Six spin-polarized electrons on Haldane's sphere at 2l = 10 with Coulomb repulsion

N = 6 spin-polarized electrons share the 11 orbitals of one Landau level on a sphere, a finite shell with l = 5. That is one flux quantum above the value 2l = 2 N − 3 of the Moore–Read ν = 1/2 state. With n_m the number of pairs of angular momentum 2l − m (m odd), and Haldane's pseudopotentials V_m as coefficients,
H = 0.4955 n₁ + 0.3262 n₃ + 0.2722 n₅ + 0.2475 n₇ + 0.2363 n₉.
These are the rounded values for 1/r (in units of e²/εℓ) in the n = 0 Landau level, with r the chord in magnetic lengths ℓ and radius √5. There is no neutralizing background. Bound the ground-state energy E.

Bounds are rounded outwards (lower ones down, upper ones up), and the certificate's constant down. Gaps come from the printed numbers, and the shares of the excess are rounded to sum to 100%.

The 5 numbers n_m ≥ 0 sum to 15. Spread evenly over the pair states they give 5.384, the mean energy of all 462 states. The occupations 11000011110 of the L_z orbitals give E ≤ 5.126. An unrestricted determinant (80 ms) gives E ≤ 5.094. The best vector in 32 occupation states (10 ms) gives E ≤ 4.995. Gaps to the best upper bound are given as shares of the 0.389 gained below that mean.

Minimizing ⟨H⟩ over mean n_m, under conditions that every state obeys, bounds E from below. The rank-k density multipole has the square G_k = 6 + 2 Σ R_k(m) n_m ≥ 0, where the 6j symbol in R_k(m) = 11(−1)^m{5 5 10−m; 5 5 k} makes it a polynomial in x = (10 − m)(11 − m)/60 − 1: R₁ = x, R₂ = (60 x² + x − 20)/39. The five holes form h_m = n_m − (1/11) w_m ≥ 0 pairs in a channel of w_m states, so n₁ ≥ 19/11, n₃ ≥ 15/11, n₅ ≥ 1 and so on.
With G₁ alone, the minimum 4.643 has n₃ = 135/13 and n₅ = 60/13, where R₁ ≈ −0.067, −0.500 and G₁ = 0. Dually, with rounded multipliers, every V_m ≥ 0.3345 + 0.1246 R₁, and Σ R_k n_m ≥ −3, so E ≥ 15·0.3345 − 3·0.1246 ≥ 4.643.
With G₁ and G₂ alone, the minimum 4.824 has n₁ ≈ 1.16, n₃ = 185/17 and n₉ = 65/22, where R₂ ≈ −0.115, −0.508, 0.900 and G₁ = G₂ = 0. Dually, again with rounded multipliers, every V_m ≥ 0.3867 + 0.2377 R₁ + 0.0881 R₂, so E ≥ 15·0.3867 − 3·0.3258 ≥ 4.823.
With G₁, …, G₆ alone, the minimum 4.831 has n₁ ≈ 1.27, n₃ ≈ 10.47, n₅ ≈ 0.449 and n₉ ≈ 2.81, where R₆ ≈ −0.126, −0.368, 0.378, 0.300 and G₁ = G₂ = G₆ = 0.
With G₁, …, G₈ alone, the minimum 4.875 has n₁ ≈ 1.88, n₃ ≈ 8.41, n₅ ≈ 1.86, n₇ ≈ 1.81 and n₉ ≈ 1.04, where R₇ ≈ −0.038, −0.362, 0.038, 0.062, −0.067 and G₁ = G₂ = G₆ = G₇ = 0.
Each row gives the bound, and the multipole that its minimum violates most, both from unrounded n_m.
conditions | E ≥ | gap | worst multipole | time
G_k, k ≤ 1 | 4.643 | 90% | G₂ = −5.8 | <1 ms
G_k, k ≤ 2 | 4.824 | 44% | G₇ = −2.4 | <1 ms
G_k, k ≤ 3 | 4.824 | 44% | G₇ = −2.4 | <1 ms
G_k, k ≤ 4 | 4.824 | 44% | G₇ = −2.4 | <1 ms
G_k, k ≤ 5 | 4.824 | 44% | G₇ = −2.4 | <1 ms
G_k, k ≤ 6 | 4.831 | 42% | G₇ = −2.0 | <1 ms
G_k, k ≤ 8 | 4.875 | 31% | all ≥ 0 | <1 ms
all G_k, holes | 4.875 | 31% | all ≥ 0 | 1 ms
Onsager's choice, subtracting the potential's own multipole expansion, gives 4.060 (gap 240%).

A rounded certificate for the full linear program subtracts
0.112 G₁ + 0.035 G₂ + 0.022 G₇
from H, leaving the constant −1.01400 and pair energies ≥ 0.39237. So E ≥ 15·0.39237 − 1.01400 ≥ 4.871. The best trial state's excess of 0.124 over that sits, by unrounded values, in G₂ (37%), G₁ (37%) and G₇ (23%), with the other 3% in smaller terms. The unrounded certificate, which isn't printed, proves the stronger 4.875.

For cubic O, O†O + OO† has no three-body part, so it constrains the n_m too. Its positivity for O = a†a†a† (T1: 11 blocks up to 2×2, 20 ms) gives 4.924 (gap 18%). Adding O = a†a†a (T2: 15 blocks up to 5×5, 30 ms) gives 4.951 (gap 11%). In all, 4.951 ≤ E ≤ 4.995, with the lower bound from the run with T2, whose own certificate isn't printed.

The mean n_m at each optimum, and the structure factor from all the unrounded n_m (uncertified):
m | x | spread evenly | linear program | + T1, T2 | best trial
1 | 0.50 | 5.18 | 1.88 | 2.64 | 2.84
3 | −0.07 | 4.09 | 8.41 | 6.76 | 6.60
5 | −0.50 | 3.00 | 1.86 | 2.71 | 2.83
7 | −0.80 | 1.91 | 1.81 | 1.73 | 1.64
9 | −0.97 | 0.82 | 1.04 | 1.17 | 1.09
G_k/6 for k = 1, …, 10, linear program: 0, 0, 0.86, 1.76, 0.90, 0, 0, 0.41, 0.61, 0.47.
+ T1, T2: 0.00, 0.24, 0.81, 1.38, 0.71, 0.30, 0.20, 0.36, 0.58, 0.42.
Best trial: 0.07, 0.21, 0.82, 1.30, 0.68, 0.33, 0.21, 0.34, 0.57, 0.45.

Adding ⟨H⟩ ≤ 4.995 and extremizing each quantity proves that every ground state has 2.61 ≤ ⟨n₁⟩ ≤ 3.12, 5.53 ≤ ⟨n₃⟩ ≤ 7.04, 5.17 ≤ ⟨G₄⟩ ≤ 9.04 and G₁ ≤ 0.546. As L(L + 1) = 30 G₁, its angular momentum is L ≤ 3, out of a possible 15.